Bounds on the pair-binding energy of a 10-site piece of the triangular lattice in the attractive Hubbard model

The sites, with one orbital each, lie on a triangular grid:

     1
   2   3   4   5
 6   7   8   9
          10

The 17 nearest-neighbour bonds are 1–2–3–4–5, 6–7–8–9–10, 1–3, 2–6, 2–7, 3–7, 3–8, 4–8, 4–9, 5–9 and 8–10. The Hamiltonian is H = −t Σ hᵢⱼ + U Σ nᵢ↑nᵢ↓, where hᵢⱼ = Σσ (c†ᵢσ cⱼσ + h.c.) hops along a bond. Here t = −1 and U = −6, so energies are in units of |t|.

E(N) is the lowest energy of this finite lattice model with N electrons and any spin. We bound Δ = E(8) + E(6) − 2E(7).

Bounds are rounded outwards (lower ones down, upper ones up). Differences and percentages come from the printed numbers.

The one-electron levels are −2.0561, −1.8723, −1.4406, −1.3703, −1, 0.1649, 0.5400, 0.7968, 2.4458 and 3.7919, so seven free electrons leave an open shell, with one in the orbital at −1.3703. Site by site, the frontier orbital is (0.48, −0.37, −0.28, −0.16, −0.16, 0.16, 0.16, 0.28, 0.37, −0.48) at −1.3703.

energy | N = 6 | N = 7 | N = 8 | second difference
free electrons | −10.7380 | −12.1083 | −13.4786 | 0.0000
least interaction energy | −18 | −18 | −24 | −6
best determinant found (upper bounds) | −21.355 | −23.344 | −28.239 | −2.906
Lanczos vector (upper bounds) | −22.408 | −24.405 | −29.441 | −3.039

The Lanczos vectors have spins 0, 1/2 and 0. To prove Δ < 0, a lower bound on E(7) must exceed the mean of its neighbours' upper bounds, −25.9245. For each N we minimize ⟨H⟩ over moments for which ⟨A†B⟩ is a positive semidefinite matrix and ⟨A†(Σnᵢ − N)⟩ = 0, averaging over the symmetry (1↔10, 2↔9, 3↔8, 4↔7, 5↔6), and verify the dual solution in interval arithmetic. For N = 7 every multiplet has a member with total Sᶻ = ½, so that is fixed too. Rung 0 draws A and B from 1, cᵢσ, nᵢ, nᵢ↑nᵢ↓, cᵢ↑cᵢ↓ and the spins Sᵢ, and each later rung adds a family, all together with adjoints, spin-rotated images and i ↔ j.

rung | added | most moments | seconds | E(6) ≥ | E(7) ≥ | E(8) ≥ | Δ ≥ | Δ ≤
0 | – | 325 | 0.2 | −28.739 | −30.109 | −37.479 | −17.408 | 8.369
1 | nᵢ↓cᵢ↑ on the 10 sites | 465 | 0.3 | −23.483 | −26.195 | −30.743 | −5.416 | 0.541
2 | c†ⱼ↓cᵢ↑cᵢ↓ on the 17 bonds | 1473 | 3.3 | −23.319 | −25.945 | −30.500 | −5.009 | 0.041
3 | nᵢcⱼ↑ on the 17 bonds | 3109 | 15 | −22.663 | −25.100 | −29.775 | −3.628 | −1.649
4 | c†ᵢσ cⱼσ′ and cᵢσ cⱼσ′ on the 17 bonds | 4433 | 34 | −22.662 | −25.093 | −29.773 | −3.625 | −1.663

Rung 3 is the first to prove Δ < 0, so no chemical potential makes N = 7 the ground state. Moving one electron between two separate copies that hold 7 each lowers their total energy by 1.663 to 3.625. The last brackets on the three energies are 0.254, 0.688 and 0.332 wide, which makes that on Δ 1.962 wide, or 65% of the trial states' |Δ|.

Rung 2 gives these bounds when it is told less about the sector. With only the mean number fixed, it admits an equal mixture of 6 and 8 electrons, so no list of operators could prove Δ < 0.

rung 2 with | E(6) ≥ | E(7) ≥ | E(8) ≥ | Δ ≥ | Δ ≤
no condition on Sᶻ | −23.319 | −26.954 | −30.500 | −5.009 | 2.059
only ⟨Σnᵢ⟩ = N | −23.320 | −26.954 | −30.500 | −5.010 | 2.059

These are some of the last rung's uncertified moments, with the symmetry-averaged trial states' in brackets.

moment | N = 6 | N = 7 | N = 8
⟨n₁⟩ | 0.263 (0.246) | 0.365 (0.244) | 0.449 (0.410)
⟨n₂⟩ | 0.819 (0.846) | 1.028 (1.307) | 1.184 (1.313)
⟨n₃⟩ | 1.013 (1.059) | 1.006 (1.048) | 1.119 (1.212)
⟨n₄⟩ | 0.690 (0.660) | 0.786 (0.686) | 0.841 (0.749)
⟨n₅⟩ | 0.215 (0.190) | 0.316 (0.215) | 0.407 (0.316)
Σ⟨nᵢ↑nᵢ↓⟩ | 2.484 (2.495) | 2.618 (2.553) | 3.332 (3.334)

Around other electron numbers, rung 2 gives:

N | E(N) ≥ | E(N) ≤ | Δ ≥ | trial Δ | Δ ≤
3 | −10.675 | −9.825 | – | – | –
4 | −15.822 | −15.198 | 1.180 | 3.391 | 4.639
5 | −18.541 | −17.180 | −4.781 | −3.246 | −0.524
6 | −23.319 | −22.408 | 0.330 | 3.231 | 5.053
7 | −25.945 | −24.405 | −5.009 | −3.039 | 0.041
8 | −30.500 | −29.441 | 0.063 | 2.995 | 5.113
9 | −32.874 | −31.482 | −4.781 | −2.600 | 0.184
10 | −37.245 | −36.123 | 0.095 | 2.785 | 5.029
11 | −39.277 | −37.979 | – | – | –